Exactly solvable pieces for the mixed-spin (1/2, 1) Heisenberg model on a modulated square lattice, J = (3/4, 1/2, 1, 1)

Spins 1/2 (A sites) and 1 (B sites) sit on an infinite square lattice with a periodic pattern of couplings. Its 2D cell has four sites (A1, A2, B1, B2), and B1(−1,0) is B1 shifted by (−1,0) cells. Each cell's eight bonds form four symmetry classes:
class 1, J₁ = 3/4: A1–A2 (making dimers)
class 2, J₂ = 1/2: A1–B1, A1–B1(−1,0), A2–B2, A2–B2(−1,0) (making chains)
class 3, J₃ = 1: A1–B2(0,1), A2–B1(−1,−1) (making dimers)
class 4, J₄ = 1: B1–B2 (making dimers)
H = Σ J Sᵢ·Sⱼ counts each bond once, with ħ = 1. Bound the ground-state energy per site, e.

Decimal bounds are rounded outwards (lower ones down, upper ones up). Gaps and percentages come from the printed numbers.

Let cₖ be the mean of ⟨S·S⟩ over class k. The classes have 1/4, 1, 1/2 and 1/4 bonds per site, so e = (3/16)c₁ + (1/2)c₂ + (1/2)c₃ + (1/4)c₄. An operator inequality on a small piece, averaged over its symmetry copies, constrains c₁, c₂, c₃ and c₄ in any state. Minimizing e under such constraints gives a lower bound. A piece's sites are numbered as listed, and a sum of spins shares its letter with its quantum number.

Single bonds allow −3/4 ≤ c₁ ≤ 1/4 for spins 1/2 and 1/2, −1 ≤ c₂, c₃ ≤ 1/2 for spins 1/2 and 1 and −2 ≤ c₄ ≤ 1 for spins 1 and 1, so e ≥ −105/64, with the optimum c = (−3/4, −1, −1, −2).

Stars.
(a) On the two-arm star {B1, A2(1,1), B2}, K = S₂+S₃ and T = S₁+K give S₁·K = (1/2)T(T+1) − (1/2)K(K+1) − 1, with minimum −5/2 at (K, T) = (3/2, 1/2) (next −1 at (1/2, 1/2) and (3/2, 3/2), then 1/2 at (1/2, 3/2)). Its bonds 1–2 (class 3) and 1–3 (class 4) give c₃ + c₄ ≥ −5/2, which the last optimum's −3 violates.
(b) On the three-arm star {A1, B1, B1(−1,0), B2(0,1)}, K = S₂+S₃+S₄ and T = S₁+K give S₁·K = (1/2)T(T+1) − (1/2)K(K+1) − 3/8, with minimum −2 at (K, T) = (3, 5/2) (next −3/2 at (2, 3/2), then −1 at (1, 1/2)). Its bonds 1–2, 1–3 (class 2) and 1–4 (class 3) give 2c₂ + c₃ ≥ −2, which the last optimum's −3 violates.
(c) On the three-arm star {A1, A2, B1, B2(0,1)}, K = S₂+S₃+S₄ and T = S₁+K give S₁·K = (1/2)T(T+1) − (1/2)K(K+1) − 3/8, with minimum −7/4 at (K, T) = (5/2, 2) (next −5/4 at (3/2, 1), then −3/4 at (1/2, 0)). Its bonds 1–2 (class 1), 1–3 (class 2) and 1–4 (class 3) give c₁ + c₂ + c₃ ≥ −7/4, which the last optimum's −11/4 violates.
(d) On the three-arm star {B1, A1, A2(1,1), B2}, K = S₂+S₃+S₄ and T = S₁+K give S₁·K = (1/2)T(T+1) − (1/2)K(K+1) − 1, with minimum −3 at (K, T) = (2, 1) (next −2 at (1, 0), then −1 at (1, 1) and (2, 2)). Its bonds 1–2 (class 2), 1–3 (class 3) and 1–4 (class 4) give c₂ + c₃ + c₄ ≥ −3, which the last optimum's −4 violates.
By (a), (b), (c) and (d), e = (1/16)(c₃ + c₄) + (1/16)(2c₂ + c₃) + (3/16)(c₁ + c₂ + c₃) + (3/16)(c₂ + c₃ + c₄) ≥ −5/32 − 1/8 − 21/64 − 9/16 = −75/64, now at c = (−1/4, −1/2, −1, −3/2).

Complete multipartite pieces.
(e) On the square {A1, B2, A2, B1} (opposite corners first), K = S₁+S₂, L = S₃+S₄ and T = K+L give K·L = (1/2)T(T+1) − (1/2)L(L+1) − (1/2)K(K+1), with minimum −15/4 at (K, L, T) = (3/2, 3/2, 0) (next −11/4 at (3/2, 3/2, 1)). Its bonds 1–3 (class 1), 1–4, 2–3 (class 2) and 2–4 (class 4) give c₁ + 2c₂ + c₄ ≥ −15/4, which the last optimum's −11/4 satisfies.
They gain nothing, as c = (−1/4, −1/2, −1, −3/2) still satisfies both inequalities kept for these pieces. The other is 2c₂ + 2c₃ ≥ −3, from equal weights on the square {A1, A2(0,1), B1(−1,0), B2(0,1)} (opposite corners first).

Trial states give upper bounds.
Put A2 and B1 down and A1 and B2 up, reversing with each step along the second axis. Then 1 of 1, 4 of 4, 2 of 2 and 1 of 1 bonds are antiparallel, so c = (−1/4, −1/2, −1/2, −1) and e ≤ −51/64 < −0.7968.
On each antiparallel bond, with i up and j down, now apply exp(−2iθ SˣᵢSʸⱼ), and write s = sin θ, u = cos θ. These gates commute, and a partner of spin S shortens a site's mean spin by u^(2S). Summing 2S over a site's partners gives m = 7 (A1, A2) and 5 (B1, B2). With g = uᵐ⁻¹, a gated bond's ⟨S·S⟩ is multiplied by gᵢgⱼ + s(gᵢ + gⱼ):
  c₁ = −(1/4)u¹² − (1/2)su⁶
  c₂ = −(1/2)u¹⁰ − (1/2)su⁴ − (1/2)su⁶
  c₃ = −(1/2)u¹⁰ − (1/2)su⁴ − (1/2)su⁶
  c₄ = −u⁸ − 2su⁴
At s = 0.18, c ≈ (−0.2867, −0.5899, −0.5899, −1.2136) and e ≤ −0.9470.
Or isolate the bond {A1, A2} and the two-arm stars {B2(0,2), A1(0,1), B1(0,2)} and {B1(−1,0), A2(0,1), B2(−1,0)}, repeated by (1,1) and (1,−1). Rotation-averaged ground states make all other bonds vanish. On {B2(0,2), A1(0,1), B1(0,2)}, the levels are those of (a). So e ≤ (−9/16 − 2 × 5/2)/8 = −89/128 < −0.6953.

Each row keeps the pieces above it, except in the last column. Gaps run from the exact fractions above to the −0.9470 of the gated state, relative to its magnitude.
pieces added | inequalities kept for these pieces (the strongest for each left side) | e ≥ | gap | e ≥ from these and single bonds
single bonds | 8 | −1.6407 | 73% | −1.6407
stars | 13 | −1.1719 | 24% | −1.1719
complete multipartite pieces | 2 | −1.1719 | 24% | −1.3907
The last column also rests on:
  for complete multipartite pieces, e = (3/8)c₃ + (1/16)c₄ + (3/16)(c₁ + 2c₂ + c₄) + (1/16)(2c₂ + 2c₃) ≥ −3/8 − 1/8 − 45/64 − 3/16 = −89/64
Of the inequalities kept in all rows together, nine aren't printed above, as no bound in the table needs them.

So −1.1719 ≤ e ≤ −0.9470. The gated state leaves slack 0.6965 in (a), 0.2303 in (b), 0.2835 in (c) and 0.6066 in (d). Multiplied by 1/16, 1/16, 3/16 and 3/16, that is 19%, 6%, 24% and 51% of the gap of 0.2249. With e ≤ −0.9470, single bonds and the lettered inequalities force c₂ ≤ 0.138; c₃ ≤ 0.013; c₄ ≤ −0.600.

Varying J₁ alone needs no new inequality. The bound is then a broken line:
J₁ | optimal c | e ≥
0 to 1 | (−1/4, −1/2, −1, −3/2) | −9/8 − (1/16)J₁
1 to 2 | (−3/4, −1/2, −1/2, −2) | −1 − (3/16)J₁